Rydberg blockade on an 18-site patch of the honeycomb lattice, at detuning Δ = 1

18 atoms sit on a triangular grid of spacing 1 (dots are empty):
 .   1   .   2   .
   .   3   4   .
 5   6   .   7   8
   .   9  10   .
11  12   .  13  14
   .  15  16   .
 .  17   .  18   .
A radius of 1.9 blockades 51 pairs. No such pair may be doubly excited. In units of half the Rabi frequency, H = −Σ σˣᵢ − Δk on the allowed configurations, where k counts excited atoms and Δ = 1. Bound the lowest energy E₀.

Bounds, including those on Hψ/ψ, ⟨k⟩ and the cliques' levels, are rounded outwards (lower ones down, upper ones up). Widths come from the printed bounds.

Keeping the blockade only inside the cliques {1,6}, {2,3,4,7}, {5,9,11}, {8,10,14}, {12,17}, {13,15,16,18} enlarges the space, which can only lower the energy. Each clique is then a superatom whose drive grows as √size, with lowest level −(1 + √(1 + 4×4))/2 > −2.562, −(1 + √(1 + 4×3))/2 > −2.303 and −(1 + √(1 + 4×2))/2 = −2, so E₀ ≥ −2×2.562 − 2×2.303 − 2×2 = −13.73.

Off-diagonal elements are ≤ 0, so E₀ ≥ min Hψ/ψ for any ψ > 0 (Barta). The N(k) configurations with k excitations leave at most F(k) atoms free to be excited. Take ψ = 0.77ᵏ. Then Hψ/ψ (last column) is lowest for an excited set that leaves the most free:
k | N | such a set | its free atoms | F | −k/0.77 − k − 0.77F ≥
0 | 1 | {} | {1…18} | 18 | −13.86
1 | 18 | {1} | {2,5,7…18} | 14 | −13.08
2 | 102 | {1,2} | {5,8…18} | 12 | −13.84
3 | 230 | {1,2,5} | {8,10,12…18} | 9 | −13.83
4 | 227 | {1,2,5,8} | {12,13,15,16,17,18} | 6 | −13.82
5 | 106 | {1,2,5,17,18} | {8,10,14} | 3 | −13.81
6 | 20 | {1,2,5,8,12,13} | {} | 0 | −13.8
So this ψ gives E₀ ≥ −13.86. From above, ψ = 1ᵏ weights the rows by N×1ᵏ ≈ 1, 18, 102, 230, 227, 106, 20. The unrounded weights give ⟨k⟩ ≥ 3.508, so E₀ ≤ −(1 + 2/1)⟨k⟩ ≤ −10.52.

Now let ψ be any function of k. Barta gives E₀ ≥ −13.8 if every ratio r(k) = ψ(k+1)/ψ(k) has F(k)r(k) ≤ 13.8 − k − k/r(k−1). Rounding each down:
  r(0) = 13.8/18 → 0.7666
  r(1) = (13.8 − 1 − 1/0.7666)/14 → 0.8211
  r(2) = (13.8 − 2 − 2/0.8211)/12 → 0.7803
  r(3) = (13.8 − 3 − 3/0.7803)/9 → 0.7728
  r(4) = (13.8 − 4 − 4/0.7728)/6 → 0.7706
  r(5) = (13.8 − 5 − 5/0.7706)/3 → 0.7705
and finally 13.8 − 6 − 6/0.7705 ≈ 0.013 ≥ 0. This is a tridiagonal eigenproblem with squared off-diagonals (k+1)F(k) = 18, 28, 36, 36, 30, 18. Rayleigh's upper bound replaces F(k) by its mean (k+1)N(k+1)/N(k), giving 18, 2²×102/18 ≈ 22.7, 3²×230/102 ≈ 20.3, 4²×227/230 ≈ 15.8, 5²×106/227 ≈ 11.7, 6²×20/106 ≈ 6.79.

Or each excited atom brings its own factor:
atoms | neighbours | factor | true occupation ≈
1, 2, 17, 18 | 1: {3,4,6} | 1 | 0.57
5, 8, 11, 14 | 5: {3,6,9,11} | 0.86 | 0.28
3, 4, 15, 16 | 3: {1,2,4,5,6,7,9} | 0.33 | 0.01
6, 7, 12, 13 | 6: {1,3,4,5,9,10,12} | 0.76 | 0.07
9, 10 | 9: {3,5,6,7,10,11,12,13,15} | 0.56 | 0.06
Of the 704 configurations, none is worse than the first of these three:
  {1,2,5,10,15} excited, none free: −5 − 2/1 − 1/0.86 − 1/0.56 − 1/0.33 ≥ −12.979
  {1,2,5,8,12,13} excited, none free: −6 − 2/1 − 2/0.86 − 2/0.76 ≥ −12.958
  {1,2,8,9,17,18} excited, none free: −6 − 4/1 − 1/0.86 − 1/0.56 ≥ −12.949
So E₀ ≥ −12.979, against −13.86 with one factor.

Barta's and Rayleigh's bounds, each optimized separately, with parameters counted after symmetry and widths relative to the 5.4865 that driving provably gains below −6:
  ψ(k), from the two tridiagonal eigenvalues (6 parameters): [−13.7989, −10.6331], 58%
  a factor per excited atom (5 parameters): [−12.9467, −11.4236], 28%
  × a function of k (10 parameters): [−12.3582, −11.4299], 17%
  × a factor per free atom (14 parameters): [−11.8082, −11.4802], 6.0%
  × pair factors at distance 2 in the blockade graph (32 parameters, 0.1 s): [−11.6563, −11.4833], 3.2%
  eigenvector (all 704 configurations): [−11.4866, −11.4865]

Eigenvectors also give E₀ ≥ −10.5659 at Δ = 0.75 and −12.4834 at 1.25. By concavity in Δ, the ground state's ⟨k⟩ lies between 4(11.4865 − 10.5659) = 3.6824 and 4(12.4834 − 11.4865) = 3.9876.